Whole electrons as constraints: PN⁻ as its bond stretches, (7e, 6o)

The bond length is set to r = 1.56, 3.1, 3.9 and 5 Å. At each point H is the Coulomb Hamiltonian of 7 electrons in the 6 active orbitals of a ²B₁ CASSCF/cc-pVDZ solution, with 8 inner orbitals (6 a₁, 1 b₁, 1 b₂) kept full. This finite model is defined by its integrals in double precision, and its lower bounds say nothing about the continuum.

The active orbitals are rotated to diagonalize their Löwdin population on one side of the bond, A (N), assigned to A if that exceeds ½, and made natural within each side. At 5 Å, A has orbitals 1, 2 and 3 of these (C2v labels):
1 (a₁): N 2pσ
2 (b₁): N 2pπ
3 (b₂): N 2pπ
4 (b₁): P 3pπ
5 (b₂): P 3pπ
6 (a₁): P 3pσ

E(r) is H's lowest doublet eigenvalue, in millihartree (mEh) from −395.193 hartree, and the stretching energy is E(5 Å) − E(1.56 Å). Do the density-matrix lower bounds share out fractions of an electron, and what does it buy to forbid that?

Energy bounds are rounded outwards (lower ones down, upper ones up). The gaps and percentages that follow come from the printed numbers.

⟨H⟩ is linear in the one- and two-electron density matrices (the moments), so its minimum under conditions that every state obeys is a lower bound, here certified in interval arithmetic. The minimizing moments are called the optimum. With annihilators a, occupations n = a†a and their total N, ⟨B†B⟩ ≥ 0 for any linear combination B of monomials aa (D), a†a† (Q) or a†a (G). For aaa (T1) or a†aa (T2), the three-electron terms cancel in ⟨B†B + BB†⟩ ≥ 0. With S_z = S = 1/2, the sum rules are ⟨X(N↑ − 4)⟩ = ⟨X(N↓ − 3)⟩ = ⟨XS₊⟩ = 0 for X = 1 or a†a.

A count K, meaning a sum of occupations with integer coefficients, has integer eigenvalues, so ⟨(K − j)(K − j − 1)⟩ ≥ 0 for every whole j. This cut is linear in the moments. It says that if ⟨K⟩ has the fractional part f, then K's variance is at least f(1 − f), where G only asks for 0.

Full CI gives a numerically exact trial state Ψ, and a stretching energy of 138.889 mEh. Each lower bound below is followed by its gap to the trial energy, as a share of that. N_A counts the active electrons on A, and is listed by its mean and variance (rounded and uncertified). A ! marks a variance that no state could have.
r | E ≤ | N_A in Ψ | E ≥ by DQG | its N_A | E ≥ by DQG+T1+T2 | its N_A
1.56 Å | 0.456 | 3.584, 0.646 | −4.01 (3.2%) | 3.585, 0.612 | 0.086 (0.27%) | 3.584, 0.641
3.1 Å | 132.38 | 3.055, 0.067 | 118.90 (9.7%) | 3.203, 0.057 ! | 124.28 (5.8%) | 3.192, 0.050 !
3.9 Å | 137.830 | 3.008, 0.010 | 124.01 (10%) | 3.205, 0.008 ! | 124.87 (9.3%) | 3.204, 0.006 !
5 Å | 139.345 | 3.000, 0.000 | 121.10 (13%) | 3.226, 0.000 ! | 121.25 (13%) | 3.227, 0.000 !
So at 5 Å, DQG and DQG+T1+T2 share the charge between the sides as no state or mixture of states could.

At 5 Å, Ψ has the leading weights |111211⟩ 0.9997, |211210⟩ 0.0003 (digits are occupations), and the mean occupations 1.00, 1.00, 1.00, 2.00, 1.00, 1.00. The DQG optimum has 1.01, 1.12, 1.09, 1.64, 1.07, 1.06. Another doublet lies within 1 mEh of Ψ, so a difference in occupations need not be an error. A search over coefficients 0 and ±1 now adds, at first one at a time, cuts that are violated by over 0.001 (n with no arrow counts both spins). Each line describes the optimum under the cuts above it, only the first few are shown, and a sum marked ≈ was taken before rounding. From DQG, each line's cut is the best of up to six tried, except an opening one for N_A.

From DQG, where E ≥ 121.10:
K = N_A = n₁ + n₂ + n₃ has the mean 1.009 + 1.124 + 1.094 ≈ 3.226 and, from its terms' variances and covariances, the variance 0.009 + 0.108 + 0.085 + 2(−0.015 + 0.007 − 0.093) ≈ 0.000, below 0.226×0.774 = 0.175 (in Ψ, 3.000 and 0.000). Imposing ⟨(K − 3)(K − 4)⟩ ≥ 0 gives E ≥ 139.314, with 99.8% of the gap closed.
K = n₂ + n₃ − n₁ − n₅↑ has the mean 0.6663 and the variance 0.2192, below 0.6663×0.3337 = 0.2223 (in Ψ, 0.6664 and 0.2225). Imposing ⟨K(K − 1)⟩ ≥ 0 gains next to nothing.

From DQG+T1+T2, where E ≥ 121.25:
K = N_A = n₁ + n₂ + n₃ has the mean 3.227 and the variance 0.000, below 0.227×0.773 = 0.175 (in Ψ, 3.000 and 0.000). Imposing ⟨(K − 3)(K − 4)⟩ ≥ 0 gives E ≥ 139.332, with 99.9% of the gap closed.

At 3.1 Å, the orbitals are 1 [N 2pσ, a₁], 2 [N 2pπ, b₁], 3 [N 2pπ, b₂], 4 [P 3pπ, b₁], 5 [P 3pπ, b₂] and 6 [P 3pσ, a₁], with the first 3 on A. Ψ has the leading weights |111211⟩ 0.928, |211210⟩ 0.056, |011212⟩ 0.0070, |112201⟩ 0.0031, and the mean occupations 1.05, 1.00, 1.00, 2.00, 1.00, 0.95. The DQG optimum has 1.08, 1.06, 1.06, 1.45, 1.34, 1.01. Another doublet lies within 1 mEh of Ψ, so a difference in occupations need not be an error.

From DQG, where E ≥ 118.90:
K = N_A = n₁ + n₂ + n₃ has the mean 1.083 + 1.061 + 1.059 ≈ 3.203 and, from its terms' variances and covariances, the variance 0.095 + 0.061 + 0.059 + 2(−0.022 − 0.021 − 0.036) ≈ 0.057, below 0.203×0.797 = 0.162 (in Ψ, 3.055 and 0.067). Imposing ⟨(K − 3)(K − 4)⟩ ≥ 0 gives E ≥ 124.86, with 44% of the gap closed.
K = n₂ + n₄ has the mean 2.671 and the variance 0.175, below 0.671×0.329 = 0.221 (in Ψ, 2.999 and 0.001). Imposing ⟨(K − 2)(K − 3)⟩ ≥ 0 gives E ≥ 124.91, with 45% of the gap closed so far.
K = n₁ + n₆ has the mean 2.056 and the variance 0.014, below 0.056×0.944 = 0.053 (in Ψ, 2.001 and 0.001). Imposing ⟨(K − 2)(K − 3)⟩ ≥ 0 gives E ≥ 125.24, with 47% of the gap closed so far.
K = n₃ + n₅↓ has the mean 1.728 and the variance 0.162, below 0.728×0.272 = 0.198 (in Ψ, 1.667 and 0.222). Imposing ⟨(K − 1)(K − 2)⟩ ≥ 0 gives E ≥ 125.27, with 47% of the gap closed so far.
K = n₄ + n₅ has the mean 2.926 and the variance 0.051, below 0.926×0.074 = 0.069 (in Ψ, 2.993 and 0.010). Imposing ⟨(K − 2)(K − 3)⟩ ≥ 0 gives E ≥ 125.36, with 48% of the gap closed so far.

From DQG+T1+T2, where E ≥ 124.28:
K = N_A = n₁ + n₂ + n₃ has the mean 3.192 and the variance 0.050, below 0.192×0.808 = 0.155 (in Ψ, 3.055 and 0.067). Imposing ⟨(K − 3)(K − 4)⟩ ≥ 0 gives E ≥ 129.40, with 63% of the gap closed.
K = n₄ + n₅ has the mean 2.933 and the variance 0.034, below 0.933×0.067 = 0.063 (in Ψ, 2.993 and 0.010). Imposing ⟨(K − 2)(K − 3)⟩ ≥ 0 gives E ≥ 129.74, with 67% of the gap closed so far.

The lower bounds after up to 52 such cuts each (at most 12 a round), with the share of each gap that the cut for N_A alone closes, and that all of them close (– if the search found none violated by over 0.001 at the start, or there was no gap):
r | DQG and cuts | N_A alone | all cuts | DQG+T1+T2 and cuts | N_A alone | all cuts
1.56 Å | −3.97 (3.2%) | – | 0.9% | 0.086 (0.27%) | – | –
3.1 Å | 125.38 (5.0%) | 44% (E ≥ 124.86) | 48% | 129.78 (1.9%) | 63% (E ≥ 129.40) | 68%
3.9 Å | 136.776 (0.76%) | 92% (E ≥ 136.724) | 92% | 137.471 (0.26%) | 97% (E ≥ 137.391) | 97%
5 Å | 139.314 (0.022%) | 99.8% (E ≥ 139.314) | 99.8% | 139.332 (0.0094%) | 99.9% (E ≥ 139.332) | 99.9%

At 5 Å, DQG with cuts (6.2 s, the whole search included) is tighter than DQG+T1+T2 without (1.3 s). In this orbital space the stretching energy is at least 121.10 − 0.456 = 120.644 mEh by DQG, and at least 139.332 − 0.456 = 138.876 by DQG+T1+T2 and cuts.